Two strictly correlated electrons in a spherical harmonic dot

In continuous three-dimensional space, two electrons have the angle-averaged density ρ of oscillator orbitals of unit length. By radial nodes and angular momentum, the occupations are 6/5 in (0, 0) and 4/5 in (0, 3). Pairs at distance d repel with w = exp(−d/2)/d. V is the least mean repulsion of any plan, a joint distribution of the two positions with density ρ.

Bounds on the repulsion are rounded outwards (lower ones down, upper ones up). Gaps come from the printed numbers.

The distance is at most r₁ + r₂, with equality on opposite sides of the centre. Its mean is therefore at most ∫rρ ≈ 1.2·1.1284 + 0.8·2.0633 ≈ 3.0047, and as w is falling and convex, V ≥ w(∫rρ) ≥ 0.0740. Convexity also makes it best to match small radii with large ones, since swapping partners brings two distances closer together whenever one pair has both larger radii. With N(r) the mean number within r, the optimal plan has N(r₁) = t and N(r₂) = 2 − t, for t uniform in (0, 1). The two radii meet at r = 1.46.

To bound its energy, cut t into K equal slices. Since w is convex, a pair's mean repulsion in a slice is at least w at its mean distance (Jensen), and at most the chord of w there, drawn across all distances that the positions' ranges allow (w at the least, if they are unbounded). For K = 5, with the chords from unrounded radii:
t | inner radius | outer radius | mean distance | repulsion ≥ | ≤
0 to 0.2 | 0 to 0.658 | 2.41 to ∞ | 0.479 + 2.72 | 0.0631 | 0.1246
0.2 to 0.4 | 0.658 to 0.883 | 2.10 to 2.41 | 0.7752 + 2.245 | 0.0731 | 0.0753
0.4 to 0.6 | 0.883 to 1.08 | 1.87 to 2.10 | 0.9804 + 1.981 | 0.0768 | 0.0783
0.6 to 0.8 | 1.08 to 1.26 | 1.66 to 1.87 | 1.16972 + 1.75975 | 0.0789 | 0.0803
0.8 to 1 | 1.26 to 1.46 | 1.46 to 1.66 | 1.359 + 1.555 | 0.0799 | 0.0812

Averaging over the slices, with the last upper bound standing for V in gap/V:
K | V ≥ | V ≤ | gap/V | time
1 | 0.0740 | 0.3317 | 346% | <0.01 s
2 | 0.0742 | 0.1376 | 85% | <0.01 s
5 | 0.07436 | 0.08794 | 18% | 0.01 s
20 | 0.07445 | 0.07608 | 2.2% | 0.04 s
100 | 0.074472 | 0.074637 | 0.22% | 0.2 s
500 | 0.0744756 | 0.0744943 | 0.025% | 0.8 s

The dual certificate is the Kantorovich potential u, with u′(r) = w′(r + f), where f is the partner's radius, and u(∞) = 0. Then u(r₁) + u(r₂) − w(d) is greatest on the plan, where it equals 0.2400, so V = ∫ρu − 0.2400. Uncertified values:
r | N(r) | f | w(r + f) | u(r) | u(f)
0.23 | 0.011 | 3.23 | 0.0512 | 0.2332 | 0.0580
0.39 | 0.049 | 2.86 | 0.0606 | 0.2260 | 0.0746
0.59 | 0.151 | 2.512 | 0.0684 | 0.2154 | 0.0930
0.78 | 0.302 | 2.237 | 0.0733 | 0.2043 | 0.1091
0.93 | 0.448 | 2.042 | 0.0761 | 0.1949 | 0.1212
1.1 | 0.626 | 1.838 | 0.0783 | 0.1839 | 0.1344
1.2 | 0.732 | 1.725 | 0.0792 | 0.1773 | 0.1419
1.4 | 0.942 | 1.513 | 0.0800 | 0.1638 | 0.1562
1.5 | 1.045 | 1.41234 | 0.0800 | 0.1571 | 0.1630
1.8 | 1.339 | 1.1335 | 0.0786 | 0.1370 | 0.1817
2.1 | 1.599 | 0.884 | 0.0754 | 0.1176 | 0.1978
2.5 | 1.844 | 0.598 | 0.0686 | 0.0936 | 0.2150